An SU(N) antiferromagnet on a graph of eight sites and 13 bonds

Each site has one of N colours A, B, …, and Pᵢⱼ swaps two sites. Enclose the lowest eigenvalue E₀ of
  (a) H = P₁₂ + P₁₃ + 4P₂₃ + 4P₂₄ + 2P₃₄ + P₃₅ + P₃₆ + 2P₄₅ + 2P₅₆ + 4P₅₇ + P₆₇ + 2P₆₈ + P₇₈, with N = 3
  (b) H = P₁₂ + 3P₁₃ + 3P₂₃ + P₂₄ + P₃₄ + P₃₅ + 3P₃₆ + 3P₄₅ + P₅₆ + P₅₇ + P₆₇ + P₆₈ + P₇₈, with N = 4
  (c) H = P₁₂ + P₁₃ + P₂₃ + P₂₄ + P₃₄ + P₃₅ + P₃₆ + P₄₅ + P₅₆ + P₅₇ + P₆₇ + P₆₈ + P₇₈, with N = 4
  (d) H = 2P₁₂ + 3P₁₃ + 2P₂₃ + 3P₂₄ + 2P₃₄ + 2P₃₅ + 2P₃₆ + 2P₄₅ + 2P₅₆ + 4P₅₇ + 3P₆₇ + 4P₆₈ + 3P₇₈, with N = 3

(a) Each swap is ±1, so E₀ ≥ −26. A group of sites is classified by Young diagrams of at most N rows, written by their row lengths. The sum of the swaps of a new site with the group equals the content of the new box, its column minus its row (Jucys and Murphy). Too few colours forbid the lowest contents. The swaps of two new sites with a group add up to their two contents minus their own swap, which must be 1 if their boxes share a row and −1 if they share a column. Split H into the left sides of
  P₂₃ + P₂₄ + P₃₅ + P₄₅ ≥ −2: adding 2 and 5 to {3, 4} gives at least 1 − 2 − 1 from (1, 1), −1 + 0 − 1 from (2)
  P₁₂ + P₂₃ + P₂₄ ≥ −2: site 2's box has content at least 1 − N = −2
  P₁₃ + P₂₃ + P₃₄ + P₃₆ ≥ −2: site 3's box has content at least −2
  P₂₄ + P₃₄ + P₄₅ ≥ −2: site 4's box has content at least −2
  P₅₆ + P₅₇ + P₆₈ + P₇₈ ≥ −2: adding 5 and 8 to {6, 7} gives at least 1 − 2 − 1 from (1, 1), −1 + 0 − 1 from (2)
  P₅₆ + P₆₇ + P₆₈ ≥ −2: site 6's box has content at least −2
  P₂₃ + P₂₄ + 3P₅₇ ≥ −5
The shared terms add up: 1 + 1 + 1 + 1 = 4 for P₂₃, P₂₄; 3 + 1 = 4 for P₅₇; 1 + 1 = 2 for P₄₅, P₃₄, P₅₆, P₆₈. So E₀ ≥ −17.

For an upper bound, take the antisymmetric states of colours A on site 1; ABC on sites 2, 3 and 4; ABC on sites 5, 6 and 7; B on site 8. A swap is −1 within a group, and between groups its mean is the chance that the two colours agree. So ⟨H⟩ = 1/3 + 1/3 + 4·(−1) + 4·(−1) + 2·(−1) + 1/3 + 1/3 + 2·(1/3) + 2·(−1) + 4·(−1) − 1 + 2·(1/3) + 1/3 = −14.

Hence −17 ≤ E₀ ≤ −14, a gap of 13% of the trial energy's depth below the spectrum's mean (at 26/3). Numerically (uncertified) E₀ ≈ −15.2721, so the lower bound has 58% of the slack.

(b) Each swap is ±1, so E₀ ≥ −21. Split H into the left sides of
  P₁₃ + P₂₃ + P₃₄ + P₃₆ ≥ −3: site 3's box has content at least −3
  P₁₃ + P₂₃ + P₃₅ + P₃₆ ≥ −3: site 3's box has content at least −3
  P₃₆ + P₅₆ + P₆₇ + P₆₈ ≥ −3: site 6's box has content at least −3
  P₁₂ + P₁₃ + P₂₃ + P₂₄ + 3P₄₅ + P₅₇ + P₇₈ ≥ −9
Here 1 + 1 + 1 = 3 for P₁₃, P₂₃, P₃₆. So E₀ ≥ −18.

For an upper bound, take the antisymmetric states of colours ABCD on sites 1, 2, 3 and 6; ABCD on sites 4, 5, 7 and 8. So ⟨H⟩ = −1 + 3·(−1) + 3·(−1) + 1/4 + 1/4 + 1/4 + 3·(−1) + 3·(−1) + 1/4 − 1 + 1/4 + 1/4 − 1 = −27/2 = −13.5.

Hence −18 ≤ E₀ ≤ −13.5, a gap of 24% of the trial energy's depth below the spectrum's mean (at 21/4).

(c) Each swap is ±1, so E₀ ≥ −13. Split H into the left sides of
  P₁₃ + P₂₃ + P₃₄ + P₃₅ + P₃₆ ≥ −3: site 3's box has content at least −3
  P₅₆ + P₅₇ + P₆₈ + P₇₈ ≥ −4: adding 5 and 8 to {6, 7} gives at least −2 − 3 + 1 from (1, 1), −1 + 0 − 1 from (2)
  P₁₂ + P₂₄ + P₄₅ + P₆₇ ≥ −4
So E₀ ≥ −11.

For an upper bound, take the antisymmetric states of colours ABCD on sites 1, 2, 3 and 4; ABCD on sites 5, 6, 7 and 8. So ⟨H⟩ = −1 − 1 − 1 − 1 − 1 + 1/4 + 1/4 + 1/4 − 1 − 1 − 1 − 1 − 1 = −37/4 = −9.25.

Hence −11 ≤ E₀ ≤ −9.25, a gap of 14% of the trial energy's depth below the spectrum's mean (at 13/4).

(d) Each swap is ±1, so E₀ ≥ −34. Split H into the left sides of
  (3/2)(P₁₂ + P₁₃ + P₂₄ + P₃₄) ≥ −3: adding 1 and 4 to {2, 3} gives at least 1 − 2 − 1 from (1, 1), −1 + 0 − 1 from (2)
  P₂₃ + P₂₄ + P₃₅ + P₄₅ ≥ −2: adding 2 and 5 to {3, 4} gives at least 1 − 2 − 1 from (1, 1), −1 + 0 − 1 from (2)
  (1/2)(P₁₂ + P₂₃ + P₂₄) ≥ −1: site 2's box has content at least −2
  (1/2)(P₁₃ + P₂₃ + P₃₄) ≥ −1: site 3's box has content at least −2
  2(P₅₆ + P₅₇ + P₆₈ + P₇₈) ≥ −4: adding 5 and 8 to {6, 7} gives at least 1 − 2 − 1 from (1, 1), −1 + 0 − 1 from (2)
  P₃₅ + P₄₅ + P₅₇ ≥ −2: site 5's box has content at least −2
  2(P₃₆ + P₆₇ + P₆₈) ≥ −4: site 6's box has content at least −2
  P₅₇ + P₆₇ + P₇₈ ≥ −2: site 7's box has content at least −2
  P₁₃ ≥ −1
Here 1 + 3/2 + 1/2 = 3 for P₁₃; 3/2 + 1/2 = 2 for P₁₂, P₃₄; 3/2 + 1 + 1/2 = 3 for P₂₄; 1 + 1/2 + 1/2 = 2 for P₂₃; 1 + 1 = 2 for P₃₅, P₄₅; 2 + 1 + 1 = 4 for P₅₇; 2 + 2 = 4 for P₆₈; 2 + 1 = 3 for P₇₈, P₆₇. So E₀ ≥ −20.

For an upper bound, take the antisymmetric states of colours ABC on sites 1, 2 and 3; AB on sites 4 and 5; ABC on sites 6, 7 and 8. So ⟨H⟩ = 2·(−1) + 3·(−1) + 2·(−1) + 3·(1/3) + 2·(1/3) + 2·(1/3) + 2·(1/3) + 2·(−1) + 2·(1/3) + 4·(1/3) + 3·(−1) + 4·(−1) + 3·(−1) = −14.

Hence −20 ≤ E₀ ≤ −14, a gap of 24% of the trial energy's depth below the spectrum's mean (at 34/3). Numerically E₀ ≈ −17.1689, so the upper bound has 53% of the slack.